The order of the low levels of Li₂⁴⁺ beside a charge −1/2 (line, R = 0.6 bohr)

Two electrons move in the continuum around fixed point charges: Li(1), Li(2) and X lie on a line in that order, with spacing R, where R = 0.6. In atomic units Ĥ = h₁ + h₂ + 1/r₁₂, with h = −∇²/2 − 3/r_Li(1) − 3/r_Li(2) + (1/2)/r_X. Energies omit the Coulomb energy among the centres, −(3/2)/0.6 + 9/0.6 − (3/2)/1.2 = 11.25. The point group is C∞v, of whose rotations about the z axis only multiples of 45° are used to sort the states. Levels are numbered 1¹Σ⁺, 2¹Σ⁺, … in each sector. How much of their order can be proved?

Bounds are rounded outwards (lower ones down, upper ones up). Gaps come from the printed numbers.

The states of h below −1.3 are counted by the eigenvalues above 1 of its Birman–Schwinger kernel. Expanding that in 1518 Sturmians, with a bound on the rest, shows that eigenvalue number 15 is at most 0.911, so there are only 14: 6×σ + 3×π + δ. Gaussian orbitals |i⟩ approximate those, and 3×π + 5×σ + δ more allow for correlation. Bounds on their residuals prove h ≥ Σ eᵢ|i⟩⟨i| − 1.3(1 − P), where P projects on all 27. These are the main ones used below, with their radius about the centre of |charge|, their mean inverse distance from each kind of centre (which shows where they sit) and their e:

orbital | √⟨r²⟩ | ⟨1/r_Li(1)⟩ | ⟨1/r_Li(2)⟩ | ⟨1/r_X⟩ | e
1σ | 0.500 | 2.79 | 2.61 | 1.12 | −9.832
2σ | 0.750 | 2.11 | 2.23 | 1.27 | −5.222
1π | 1.09 | 1.18 | 1.15 | 0.83 | −3.519
3σ | 1.51 | 0.99 | 0.88 | 0.72 | −2.967
4σ | 2.1 | 0.73 | 0.76 | 0.58 | −1.979

Without repulsion a configuration has its bare energy, the sum of its e. A state with an electron outside P is only known to lie above −9.832 − 1.3 = −11.132, a ceiling on every bound from these orbitals. Bazley's projection restores part of the repulsion: by Cauchy–Schwarz, 1/r₁₂ is at least the operator that is (Q r₁₂ Q)⁻¹ on a set Q of configurations and 0 elsewhere, so that replacement lowers every level. Here Q holds all 729 products, and the true Ĥ in the same space gives upper bounds (10 s). Each gap is relative to the level's distance below the one-electron ion at −9.831.

level | leading configuration (uncertified) | its bare energy | lower | upper | gap
1¹Σ⁺ | (1σ)² 99% | −9.832 − 9.832 = −19.664 | −17.777 | −17.671 | 1.4%
1³Σ⁺ | 1σ 2σ 99% | −9.832 − 5.222 = −15.054 | −13.861 | −13.838 | 0.57%
2¹Σ⁺ | 1σ 2σ 96% | −9.832 − 5.222 = −15.054 | −13.313 | −13.167 | 4.4%
1³Π | 1σ 1π 98% | −9.832 − 3.519 = −13.351 | −12.377 | −12.364 | 0.51%
1¹Π | 1σ 1π 95% | −9.832 − 3.519 = −13.351 | −12.241 | −12.204 | 1.6%
2³Σ⁺ | 1σ 3σ 98% | −9.832 − 2.967 = −12.799 | −12.053 | −12.045 | 0.36%
3¹Σ⁺ | 1σ 3σ 95% | −9.832 − 2.967 = −12.799 | −11.956 | −11.928 | 1.3%
3³Σ⁺ | 1σ 4σ 98% | −9.832 − 1.979 = −11.811 | −11.245 | −11.204 | 3.0%

The same calculation puts every other level at −11.189 or above, so exactly 3·1 + 1·2 + 3·3 + 1·6 = 20 states lie lower, counting each level's spin and spatial degeneracy. The proved order is 1¹Σ⁺ < 1³Σ⁺ < 2¹Σ⁺ < 1³Π < 1¹Π < 2³Σ⁺ < 3¹Σ⁺ < 3³Σ⁺.

Separate Temple–Lehmann bounds with correlated Gaussians narrow 1¹Σ⁺ to [−17.6774232, −17.6774098], 1³Σ⁺ to [−13.841610, −13.841397], 2¹Σ⁺ to [−13.18734, −13.18642] and 1³Π to [−12.366705, −12.366286].

Where one configuration makes up at least half of both a triplet and a singlet of the same symmetry, the best of these enclosures test Hund's rule. The means are those of the pure configuration in each spin:

configuration | levels | ⟨r₁₂⟩ | ⟨1/r₁₂⟩ | singlet − triplet | lower level
1σ 2σ | 1³Σ⁺, 2¹Σ⁺ | 0.936, 0.677 | 1.24, 2.05 | [0.654057, 0.655190] | triplet
1σ 1π | 1³Π, 1¹Π | 1.15, 1.04 | 1.03, 1.26 | [0.125286, 0.162705] | triplet
1σ 3σ | 2³Σ⁺, 3¹Σ⁺ | 1.48, 1.46 | 0.786, 0.942 | [0.089, 0.125] | triplet